Onsager's bound for Ir¹¹⁺

In atomic units and in the continuum, 66 electrons around a fixed charge 77 have H = Σ (pᵢ²/2 − 77/rᵢ) + Σ 1/rᵢⱼ, with 2145 pairs. Bound the lowest energy E.

Final and intermediate bounds are rounded outwards (lower ones down, upper ones up), with their coefficients rounded in the safe direction. Gaps and percentages come from the printed numbers.

1. Bare shells. The repulsion is positive and can be dropped. The levels −5929/(2n²), with 2n² places each, fill as 2, 8, 18, 32, 6, so E ≥ −(5929/2)·(2 + 8/4 + 18/9 + 32/16 + 6/25) ≥ −24430.

2. Screened shells. Let v = δ/(e^(δr) − 1). Lowering the centrifugal 1/r² to v² + δv makes −77v solvable (Eckart), with levels −(77/n − nδ/2)²/2 for all ℓ < n. Once n²δ ≥ 154 a level counts as 0, which is higher. Their filled sum is at least
S = −(77 − δ/2)² − 4(77/2 − δ)² − 9(77/3 − 3δ/2)² − 16(77/4 − 2δ)² = −23716 + 2310δ − 177δ²/2, if δ ≥ 6.16, which unbinds n = 5 and leaves 6 of the 66 at zero energy.
A cloud with potential Q(1/r − v) turns p²/2 − 77/r into Q/77 of the screened operator plus 1 − Q/77 of the bare one, and each is filled separately.

3. Onsager's inequality. The kernel (1 − e^(−μr))/r < 1/r is positive definite, and completing its square about a potential u(r)/r with u(0) = 0 gives Σ 1/rᵢⱼ ≥ Σ u(rᵢ)/rᵢ − ½∫(u′² + u″²/μ²)dr − 33μ. For u = Q(1 − rv) the integral term is Q²(δ + δ³/(5μ²))(15 − π²)/36, and (15 − π²)/36 < 1/7. The best μ/δ is near (2Q²/1155)^(1/3). Here and below, the rows show the best Q from a scan of integers, and a few others.
Q = 33, μ = 1.2δ: E ≥ (3/7)S − (4/7)·24430 − (1089/7 + 1089/(35·1.2²) + 66·1.2/2)δ ≥ −24130 + 773.2δ − 37.93δ², at least −20200 for δ = 10.
Q = 49, μ = 1.6δ: E ≥ (7/11)S − (4/11)·24430 − (2401/7 + 2401/(35·1.6²) + 66·1.6/2)δ ≥ −23980 + 1047δ − 56.32δ², at least −19120 for δ = 9.3.
Q = 66, μ = 2δ: E ≥ (6/7)S − (1/7)·24430 − (4356/7 + 4356/(35·2²) + 66·2/2)δ ≥ −23820 + 1260δ − 75.86δ², at least −18590 for δ = 8.3.
Q = 76, μ = 2.2δ: E ≥ (76/77)S − (1/77)·24430 − (5776/7 + 5776/(35·2.2²) + 66·2.2/2)δ ≥ −23730 + 1348δ − 87.36δ², at least −18530 for δ = 7.7.

4. A trial state. For this bound, take the filling 1s² 2p⁶ 2s² 3d¹⁰ 3s² 3p⁶ 4f¹⁴ 4s² 4p⁶ 4d¹⁰ 5g⁶, which needn't be the atom's own. Average over determinants and drop exchange. By Newton's theorem each pair repels by at most ⟨1/r⟩ of its later member, so each subshell sees a point charge Z* and can be hydrogenic. Within a nodeless one there is a further factor 1 − C(4n, 2n)/16ⁿ, at most 5/8 for 1s, 0.73 for 2p, 0.78 for 3d, 0.81 for 4f and 0.83 for 5g. Some combination of hydrogenic 3d and 4d is orthogonal to the 3d already chosen, and serves as 4d with energy at most −Z*²/32; likewise for 2s, 3s, 3p, 4s and 4p.
1s²: Z* = 77 − 5/16 = 76.6875, energy −2·76.6875²/2 ≤ −5880
2p⁶: Z* = 77 − 2 − 2.5·0.73 = 73.175, energy −6·73.175²/8 ≤ −4015
2s²: Z* = 77 − 8 − 0.5 = 68.5, energy −2·68.5²/8 ≤ −1173
3d¹⁰: Z* = 77 − 10 − 4.5·0.78 = 63.49, energy −10·63.49²/18 ≤ −2239
3s²: Z* = 77 − 20 − 0.5 = 56.5, energy −2·56.5²/18 ≤ −354
3p⁶: Z* = 77 − 22 − 2.5 = 52.5, energy −6·52.5²/18 ≤ −918
4f¹⁴: Z* = 77 − 28 − 6.5·0.81 = 43.735, energy −14·43.735²/32 ≤ −836
4s²: Z* = 77 − 42 − 0.5 = 34.5, energy −2·34.5²/32 ≤ −74
4p⁶: Z* = 77 − 44 − 2.5 = 30.5, energy −6·30.5²/32 ≤ −174
4d¹⁰: Z* = 77 − 50 − 4.5 = 22.5, energy −10·22.5²/32 ≤ −158
5g⁶: Z* = 77 − 60 − 2.5·0.83 = 14.925, energy −6·14.925²/50 ≤ −26
The sum is −15847, and rounding up, E ≤ −15840.

Result: −18530 ≤ E ≤ −15840. Relative to the trial state's total binding, 15840, the gaps are 54.2% (no repulsion) and 17.0% (Onsager). Screening with Q = 76 closes 68.7% of the first gap.

Uncertified slack: at Q = 76 and δ = 7.7 the true one-particle levels are 1s² −2679, 2s² −478, 2p⁶ −473, 3s² −103, 3p⁶ −98, 3d¹⁰ −89, 4s² −9.4, 4p⁶ −6.5, 4d¹⁰ −0.49, 5s² −0.24, 5p⁶ −0.12, 6s² −0.083, 5d¹⁰ −0.055. They sum to about −10901, against (76/77)S − (1/77)·24430 ≈ −11348, so step 2 loses 447. A numerical mean field with exchange gives −16771, which is 931 below the trial bound. That leaves 1312 of the gap 2690 to Onsager's step and that estimate's own error.

Second case. Onsager's bound for Fr²¹⁺. 66 electrons around a fixed charge 87 have H = Σ (pᵢ²/2 − 87/rᵢ) + Σ 1/rᵢⱼ, with 2145 pairs.

1. Bare shells. The levels −7569/(2n²), with 2n² places each, fill as 2, 8, 18, 32, 6, so E ≥ −(7569/2)·(2 + 8/4 + 18/9 + 32/16 + 6/25) ≥ −31190.

2. Screened shells. Their filled sum is at least
S = −(87 − δ/2)² − 4(87/2 − δ)² − 9(29 − 3δ/2)² − 16(87/4 − 2δ)² = −30276 + 2610δ − 177δ²/2, if δ ≥ 6.96, which unbinds n = 5 and leaves 6 of the 66 at zero energy.

3. Onsager's inequality. The kernel (1 − e^(−μr))/r < 1/r is positive definite, and completing its square about a potential u(r)/r with u(0) = 0 gives Σ 1/rᵢⱼ ≥ Σ u(rᵢ)/rᵢ − ½∫(u′² + u″²/μ²)dr − 33μ. The best μ/δ is near (2Q²/1155)^(1/3).
Q = 33, μ = 1.2δ: E ≥ (11/29)S − (18/29)·31190 − (1089/7 + 1089/(35·1.2²) + 66·1.2/2)δ ≥ −30850 + 773.2δ − 33.57δ², at least −26410 for δ = 12.
Q = 49, μ = 1.6δ: E ≥ (49/87)S − (38/87)·31190 − (2401/7 + 2401/(35·1.6²) + 66·1.6/2)δ ≥ −30680 + 1047δ − 49.85δ², at least −25200 for δ = 11.
Q = 66, μ = 2δ: E ≥ (22/29)S − (7/29)·31190 − (4356/7 + 4356/(35·2²) + 66·2/2)δ ≥ −30500 + 1260δ − 67.14δ², at least −24590 for δ = 9.4.
Q = 76, μ = 2.2δ: E ≥ (76/87)S − (11/87)·31190 − (5776/7 + 5776/(35·2.2²) + 66·2.2/2)δ ≥ −30400 + 1348δ − 77.32δ², at least −24530 for δ = 8.7.

4. A trial state.
1s²: Z* = 87 − 5/16 = 86.6875, energy −2·86.6875²/2 ≤ −7514
2p⁶: Z* = 87 − 2 − 2.5·0.73 = 83.175, energy −6·83.175²/8 ≤ −5188
2s²: Z* = 87 − 8 − 0.5 = 78.5, energy −2·78.5²/8 ≤ −1540
3d¹⁰: Z* = 87 − 10 − 4.5·0.78 = 73.49, energy −10·73.49²/18 ≤ −3000
3s²: Z* = 87 − 20 − 0.5 = 66.5, energy −2·66.5²/18 ≤ −491
3p⁶: Z* = 87 − 22 − 2.5 = 62.5, energy −6·62.5²/18 ≤ −1302
4f¹⁴: Z* = 87 − 28 − 6.5·0.81 = 53.735, energy −14·53.735²/32 ≤ −1263
4s²: Z* = 87 − 42 − 0.5 = 44.5, energy −2·44.5²/32 ≤ −123
4p⁶: Z* = 87 − 44 − 2.5 = 40.5, energy −6·40.5²/32 ≤ −307
4d¹⁰: Z* = 87 − 50 − 4.5 = 32.5, energy −10·32.5²/32 ≤ −330
5g⁶: Z* = 87 − 60 − 2.5·0.83 = 24.925, energy −6·24.925²/50 ≤ −74
The sum is −21132, and rounding up, E ≤ −21130.

Result: −24530 ≤ E ≤ −21130. Relative to the trial state's total binding, 21130, the gaps are 47.6% (no repulsion) and 16.1% (Onsager). Screening with Q = 76 closes 66.2% of the first gap.

Uncertified slack: at Q = 76 and δ = 8.7 the true one-particle levels are 1s² −3462, 2s² −649, 2p⁶ −643, 3s² −164, 3p⁶ −159, 3d¹⁰ −149, 4s² −35, 4p⁶ −32, 4d¹⁰ −24, 4f¹⁴ −12, 5s² −9.4, 5p⁴ −8.2. They sum to about −15574, against (76/87)S − (11/87)·31190 ≈ −16407, so step 2 loses 833. A numerical mean field with exchange gives −22314, which is 1184 below the trial bound. That leaves 1383 of the gap 3400 to Onsager's step and that estimate's own error.